Positive kernels for the spin-1 chain with Ising couplings 1/r⁴, short-range XX bonds and short-range Ising bonds

Each site n ∈ ℤ has a spin Sₙ of length 1 (ħ = 1), and

H = Σₙ Σᵣ J(r) SᶻₙSᶻₙ₊ᵣ + Σₙ [2 (SˣₙSˣₙ₊₁ + SʸₙSʸₙ₊₁) − 1.5 SᶻₙSᶻₙ₊₁],

with J(r) = 1/r⁴ for every r ≥ 1. Bound the ground-state energy per site, e, with no cut-off on the range.

Bounds are rounded outwards (lower ones down, upper ones up), and each term of a lower bound is rounded down. Gaps and percentages come from the printed numbers.

For a block of ℓ adjacent spins with total spin T, let Q(ℓ) = (Tᶻ)² ≥ 0. Summed over positions, it holds each pair at distance r < ℓ with weight 2(ℓ − r), and each (Sᶻₙ)² with weight ℓ. Since J = 1, 1/16, 1/81, 1/256, 1/625, 1/1296, … is convex, the numbers a(ℓ) = [J(ℓ − 1) − 2J(ℓ) + J(ℓ + 1)]/2 are positive: a(4) ≈ 0.00307, a(5) ≈ 0.000739, a(6) ≈ 0.000237, a(7) ≈ 0.0000914, …. Per site, the sum of a(ℓ)Q(ℓ) over ℓ ≥ 4 is ½G(0) (Sᶻₙ)² + Σᵣ G(r) SᶻₙSᶻₙ₊ᵣ, where G equals J for r ≥ 3 and continues inwards along a straight line, G(2) = 431/20736, G(1) = 101/3456 and G(0) = 781/20736. G is called a positive kernel because this operator is nonnegative.

Taking that operator out of H leaves J − G = 3355/3456 at r = 1 and 865/20736 at r = 2, the short-range terms, and the self-energy −(781/41472) (Sᶻₙ)². This is the sum of the translates of

K = −(1829/6912) (Sᶻ₁Sᶻ₂ + Sᶻ₂Sᶻ₃) + (865/20736) Sᶻ₁Sᶻ₃ + Sˣ₁Sˣ₂ + Sʸ₁Sʸ₂ + Sˣ₂Sˣ₃ + Sʸ₂Sʸ₃ − (781/124416) [(Sᶻ₁)² + (Sᶻ₂)² + (Sᶻ₃)²],

and so at least K's lowest level per site. The sectors of K begin at −2.3364 for total Sᶻ = 0 (7 states), −2.154 for ±1 (6), −1.546 for ±2 (3) and −20999/41472 ≈ −0.506 for ±3 (1). So e ≥ −2.3364.

A matrix-product state of bond dimension 24, with blocks of over 49 spins bounded piecewise by Cauchy–Schwarz, gives e ≤ −2.153. It has ⟨Q(4)⟩ = 0.82, ⟨Q(5)⟩ = 0.87, ⟨Q(6)⟩ = 0.92, ⟨Q(7)⟩ = 0.96 and ⟨Q(12)⟩ = 1.09. Its Σ a(ℓ)⟨Q(ℓ)⟩ over 4 ≤ ℓ ≤ 49 is 0.0035, which is 2% of the gap from −2.153 down to −2.3364.

Using only blocks with ℓ ≥ 6 gives G(0), …, G(4) ≈ 0.00574, 0.00491, 0.00409, 0.00326, 0.00243, so J − G ≈ 0.9951, 0.0584, 0.0091, 0.0015. Sharing each remaining term unevenly among its copies on five spins gives

K = −0.4 Sᶻ₁Sᶻ₂ + 0.15 Sᶻ₂Sᶻ₃ + 0.0951 Sᶻ₃Sᶻ₄ − 0.35 Sᶻ₄Sᶻ₅ − 0.1 Sᶻ₁Sᶻ₃ + 0.2584 Sᶻ₂Sᶻ₄ − 0.1 Sᶻ₃Sᶻ₅ + 0.00455 Sᶻ₁Sᶻ₄ + 0.00455 Sᶻ₂Sᶻ₅ + 0.0015 Sᶻ₁Sᶻ₅ + 0.6 (Sˣ₁Sˣ₂ + Sʸ₁Sʸ₂) + 0.4 (Sˣ₂Sˣ₃ + Sʸ₂Sʸ₃) + 0.45 (Sˣ₃Sˣ₄ + Sʸ₃Sʸ₄) + 0.55 (Sˣ₄Sˣ₅ + Sʸ₄Sʸ₅) − 0.15 (Sᶻ₁)² + 0.1 (Sᶻ₂)² + 0.0971 (Sᶻ₃)² + 0.1 (Sᶻ₄)² − 0.15 (Sᶻ₅)².

The lowest sectors of K begin at −2.2154 for total Sᶻ = 0, −2.182 for ±1, −2.067 for ±2 and −1.803 for ±3. So e ≥ −2.2154 − 0.0001 (rounding of the couplings) = −2.2155.

Below, couplings that fit in a cluster are bounded by minimizing over density matrices with equal left and right marginals. The longer ones are each set to their least value, −J(r), or absorbed in a kernel that equals J at those distances. It is the straight line, or an optimized one that may hold any squares of weighted sums of 25 adjacent spins. A gap is the distance to −2.153 as a fraction of |e| ≈ 2.153.

spins | ΣJ beyond the cluster | bond by bond | gap | straight line | gap | optimized | gap | its time
3 | 0.020 | −2.352 | 9.2% | −2.329 | 8.2% | −2.327 | 8.1% | 0.1 s
4 | 0.0075 | −2.260 | 5.0% | −2.252 | 4.6% | −2.251 | 4.6% | 0.1 s
5 | 0.0036 | −2.219 | 3.1% | −2.215 | 2.9% | −2.215 | 2.9% | 0.3 s

Altogether −2.215 ≤ e ≤ −2.153. The lower bound comes from the table's optimized entry for five spins, by a separate certificate that is not printed. On five spins the treatment of the far bonds hardly matters. The kernels there, and the uncertified means of SᶻₙSᶻₙ₊ᵣ, are:

r | J | straight-line G | optimized G | mean with the optimized G | in the trial state
0 | – | 0.0057 | 0.0096 | – | –
1 | 1.0 | 0.0049 | 0.0088 | −0.170 | −0.147
2 | 0.063 | 0.0041 | 0.0071 | −0.062 | −0.039
3 | 0.012 | 0.0033 | 0.0051 | −0.062 | −0.015
4 | 0.0039 | 0.0024 | 0.0032 | −0.170 | −0.008